The two lowest ³S levels of Be²⁺, with all forces screened at κ = 0.4

Two electrons move in continuous space around a fixed nucleus of charge 4. In atomic units,
H = p₁²/2 + p₂²/2 − 4exp(−0.4r₁)/r₁ − 4exp(−0.4r₂)/r₂ + exp(−0.4r₁₂)/r₁₂.
The ³S sector has L = 0, even parity and antisymmetry in the positions of 1 and 2. Its continuum starts at E∞, the screened 1s energy of Be³⁺. Enclose its lowest levels E₁ ≤ E₂, relative to the binding energies Bₖ = E∞ − Eₖ, taking the bound on E₃ from a homotopy.

Bounds and the final ranges are rounded outwards (lower ends down, upper ends up). Gaps and shortfalls come from the printed numbers, unless stated otherwise.

The start. Dropping exp(−0.4r₁₂)/r₁₂ leaves H(0), two electrons in −4exp(−0.4r)/r. Counting nodes in interval arithmetic gives −6.5129284899 ≤ E∞ ≤ −6.5129284897. Every other orbital lies above −0.80, and twice that exceeds E∞, so below E∞ one electron stays in 1s. Screening raises a level by between 0 and 1.6:
orbital | Coulomb | screened ≥ | Coulomb + 1.6
2s | −2.000000 | −0.798853 | −0.400000
3s | −0.888889 | −0.051329 | 0.711111
There is no 4s level below −0.0002.
Adding E∞, the lowest ³S levels of H(0) are at least −7.311782 (1s2s), −6.564258 (1s3s) and −6.513129 (all the rest).

The homotopy. H(t) = H(0) + t exp(−0.4r₁₂)/r₁₂ increases with t, so E₃ ≥ −6.513129, which is H(0)'s bound, holds at t = 1 too, with no intermediate step.

Temple and Lehmann. Take the bound on E₃ as ρ = −6.513129. No level lies between E₂ and ρ, so (H − E₂)(H + 6.513129) ≥ 0. Any ψ with ⟨H⟩ < −6.513129 and variance σ² then gives E₂ ≥ ⟨H⟩ − σ²/(−6.513129 − ⟨H⟩). Temple's bound uses the second Rayleigh–Ritz function, and Lehmann's the function that maximizes the right-hand side, among
ψ = P(Ω) exp(−4r₁ − 0.59r₂) + P(Ω − 2) exp(−6r₁ − 6r₂) − (1 ↔ 2),
where each P(n) is any polynomial of degree n in r₁, r₂, r₁₂ (absent for n < 0). The table gives the Ritz upper bound, that function's variance, the two lower bounds, and the gap from Lehmann to Ritz.
Ω | terms | Ritz | σ² | Temple | Lehmann | gap/B₂ | seconds
1 | 4 | −6.4525 | 1.21 | – | – | – | 0.06
2 | 10 | −6.5122 | 0.0452 | – | – | – | 0.07
3 | 21 | −6.51413 | 0.0682 | −75 | −6.94 | 73 | 0.2
4 | 38 | −6.51804 | 0.00292 | −7.12 | −6.63 | 19 | 0.5
5 | 63 | −6.51832 | 0.00707 | −7.9 | −6.546 | 4.7 | 1
6 | 97 | −6.51865 | 2.05e-4 | −6.556 | −6.5233 | 0.80 | 2
7 | 142 | −6.51872 | 7.88e-4 | −6.66 | −6.51972 | 0.17 | 5
8 | 199 | −6.51876 | 1.62e-4 | −6.548 | −6.51904 | 0.048 | 10
Up to Ω = 2 the Ritz value exceeds −6.513129, so no lower bound is given. Interval arithmetic certifies −6.51904 ≤ E₂ ≤ −6.51876, and the upper bound gives the scale B₂ ≈ 0.00583.

Uncertified moments of three trial functions for E₂, where a cusp is the mean logarithmic slope of ψ at contact:
function | Ritz, Ω = 3 | Lehmann, Ω = 3 | Ritz, Ω = 8
⟨r₁⟩ = ⟨r₂⟩ | 3.822 | 3.614 | 4.809
⟨r₁₂⟩ | 7.277 | 6.862 | 9.249
⟨1/r₁₂⟩ | 0.1688 | 0.1724 | 0.1459
cusp in r₁ (Kato's value: −4) | −3.993 | −3.999 | −4.000

Level 1. The lower bound on E₂, rounded down, now serves as ρ = −6.52, with
ψ = P(Ω) exp(−4r₁ − 1.5r₂) + P(Ω − 2) exp(−6r₁ − 6r₂) − (1 ↔ 2).
Ω | terms | Ritz | σ² | Temple | Lehmann | gap/B₁ | seconds
0 | 1 | −6.42 | 10.4 | – | – | – | 0.03
1 | 4 | −6.9458 | 0.00787 | −6.965 | −6.964 | 0.042 | 0.05
2 | 10 | −6.9471 | 0.0171 | −6.988 | −6.9547 | 0.017 | 0.09
3 | 21 | −6.94783 | 4.43e-4 | −6.9489 | −6.94815 | 7.4e-4 | 0.3
4 | 38 | −6.947845 | 4.65e-5 | −6.94796 | −6.947908 | 1.4e-4 | 0.5
6 | 97 | −6.94784659 | 2.06e-6 | −6.9478515 | −6.9478487 | 4.9e-6 | 3
8 | 199 | −6.947846607 | 2.83e-8 | −6.947846674 | −6.947846637 | 6.9e-8 | 9
Up to Ω = 0 the Ritz value exceeds −6.52, so no lower bound is given. At Ω = 2, by the unrounded values, Lehmann gives up about 0.0024 in ⟨H⟩ to cut σ² from 0.0171 to 0.00420. So −6.947846637 ≤ E₁ ≤ −6.947846607, and the upper bound gives the scale B₁ ≈ 0.4349.

A certificate of 8 terms:
ψ = (1 − 2.5r₂ − 0.16r₁₂ + 0.18r₁r₂ + 0.35r₁² − 0.19r₁r₁₂ + 0.027r₁₂² − 0.22r₁²r₂) exp(−4r₁ − 1.5r₂) − (1 ↔ 2)
has ⟨H⟩ ≈ −6.94584 and σ² ≈ 0.00239. Subtracting 0.00239/0.42584 gives E₁ ≥ −6.9515, which is 0.0084 B₁ short of the upper bound. Refitting without each term in turn, with unrounded coefficients, multiplies the shortfall by 400, 2600, 5.9, 3.4, 3.3, 3.3, 1.8, 3.5.

What mattered for E₁. With the space at Ω = 6 restricted in one way at a time, the unrounded bounds lie this far from the unrounded Ritz value at Ω = 8, in units of B₁:
restriction | terms | Ritz above | Lehmann below
full space | 97 | 2.6e-8 | 4.6e-6
without exp(−6r₁ − 6r₂) | 84 | 2.5e-7 | 3.2e-5
no r₁₂ in P | 34 | 0.0025 | 0.067
even powers of r₁₂ in P | 58 | 1.1e-4 | 0.013
P linear in r₁₂ | 59 | 3.9e-5 | 0.0028
P quadratic in r₁₂ | 76 | 1.0e-6 | 1.3e-4

What follows. One unit of energy is about 27.211 eV, and the approximate values come from the lower ends. The last 2 columns show how far each lower bound falls short of the best upper one, divided by that level's scale.
k | Bₖ | ≈ Bₖ in eV | H(0) | Lehmann
1 | 0.434918117 to 0.434918148 | 11.8 | 0.84 | 6.9e-8
2 | 0.00583 to 0.00612 | 0.159 | 7.8 | 0.048
Any third ³S level is bound by at most 0.00021.